Rabi model with a Kerr term: bounds on ⟨a†a⟩

A doublet (σz = ±1, σ₊ = σ₋† = |↑⟩⟨↓|) couples to an untruncated oscillator a. In units of a's quantum,
H = a†a + σz + 0.05a†²a² + 0.8(a + a†)(σ₊ + σ₋).
Enclose ⟨a†a⟩ in the lowest of the states that H connects to |0,↓⟩ (no quanta).

Bounds are rounded outwards (lower ones down, upper ones up), and pivots are rounded down. Widths come from the printed numbers.

aσ₊ annihilates |0,↓⟩, and a†σ₊ and a†σ₋ alternately generate |0,↓⟩, |1,↑⟩, |2,↓⟩, |3,↑⟩, |4,↓⟩, …. In this chain d(n) = ⟨n|H|n⟩ and β(n) = ⟨n−1|H|n⟩², counting sites from 0.
|2j,↓⟩: d(2j) = 2j − 1 + 0.05(2j)(2j−1) = 0.2j² + 1.9j − 1, β(2j) = 0.64(2j).
|2j+1,↑⟩: d(2j+1) = (2j+1) + 1 + 0.05(2j+1)(2j) = 0.2j² + 2.1j + 2, β(2j+1) = 0.64(2j+1).
Thus d = −1, 2, 1.1, 4.3, 3.6, 7, 6.5, 10.1, … and β = 0, 0.64, 1.28, 1.92, 2.56, 3.2, 3.84, 4.48, ….

The lowest state is a trial state for H + εa†a, whose lowest level therefore obeys E(ε) ≤ E(0) + ε⟨a†a⟩. So E(0) is needed from above, and E(±ε) from below. The state ψ = (100, −31, 18, −5, 2) has Σψ² = 11314 and Σdψ² = −10000 + 1922 + 356.4 + 107.5 + 14.4 = −7599.7, and the links subtract 2(3100√0.64 + 558√1.28 + 90√1.92 + 10√2.56) ≥ 6504, so ⟨H⟩ ≤ (−7599.7 − 6504)/11314 ≤ −1.2465. Its own value of a†a, (961 + 648 + 75 + 16)/11314 ≈ 0.150, is no bound.

For ε = 0.05, d(2j) = 0.2j² + 2j − 1 and d(2j+1) = 0.2j² + 2.2j + 2.05. For any weight q > 0, a link can lower the energy by at most qψ(n)² + (β/q)ψ(n−1)², by a completed square. So H ≥ diag R, with R(n) = d(n) − q(n) − β(n+1)/q(n+1) and q(0) = 0. The weights q(2j) = 2j and q(2j+1) = 2j+1 give
R(2j) = 0.2j² + 2j − 1 − 2j − 0.64 = 0.2j² − 1.64,
R(2j+1) = 0.2j² + 2.2j + 2.05 − (2j+1) − 0.64 = 0.2j² + 0.2j + 0.41.
Beyond site 4, R(n) ≥ R(6) = 0.16 ≥ x = −1.2399, so there the pivots of H − x, eliminated inwards by p(n) = d(n) − x − β(n+1)/p(n+1), are at least q(n). From q(5) = 5, rounding down:
p(4): 5.0399 − 3.2/5 → 4.3999
p(3): 5.6899 − 2.56/4.3999 → 5.108
p(2): 2.4399 − 1.92/5.108 → 2.064
p(1): 3.2899 − 1.28/2.064 → 2.6697
p(0): 0.2399 − 0.64/2.6697 → 0.0001
All are positive, so E(0.05) ≥ −1.2399.

For ε = −0.05, d(2j) = 0.2j² + 1.8j − 1 and d(2j+1) = 0.2j² + 2j + 1.95. The same q gives R(2j) = 0.2j² − 0.2j − 1.64 and R(2j+1) = 0.2j² + 0.31. Beyond site 4, R(n) ≥ R(6) = −0.44 ≥ x = −1.2548, and from q(5) = 5:
p(4): 4.6548 − 3.2/5 → 4.0148
p(3): 5.4048 − 2.56/4.0148 → 4.7671
p(2): 2.2548 − 1.92/4.7671 → 1.852
p(1): 3.2048 − 1.28/1.852 → 2.5136
p(0): 0.2548 − 0.64/2.5136 → 0.0001
So E(−0.05) ≥ −1.2548.

Hence ⟨a†a⟩ ≥ (−1.2399 + 1.2465)/0.05 = 0.132 and ⟨a†a⟩ ≤ (−1.2465 + 1.2548)/0.05 = 0.166. With more digits in the energies, and ⟨a†a⟩ ≈ 0.148 as the scale:
last site kept | ε | lower | upper | width/⟨a†a⟩
2 | ±0.1 | −0.03 | 2.03 | 14
2 | ±0.01 | −1.56 | 1.89 | 23
2 | ±0.001 | −17.1 | 17.4 | 233
4 | ±0.1 | 0.133 | 0.168 | 0.24
4 | ±0.01 | 0.129 | 0.168 | 0.26
4 | ±0.001 | −0.03 | 0.33 | 2.4
9 | ±0.1 | 0.134 | 0.166 | 0.22
9 | ±0.01 | 0.1466 | 0.1496 | 0.020
9 | ±0.001 | 0.14792 | 0.14823 | 0.0021

The curvature −E″(0) ≈ 0.30 adds about 0.30|ε| to the width at small ε, while errors in the energies are divided by |ε|. From the row with last site 9 and ε = ±0.001, 0.14792 ≤ ⟨a†a⟩ ≤ 0.14823.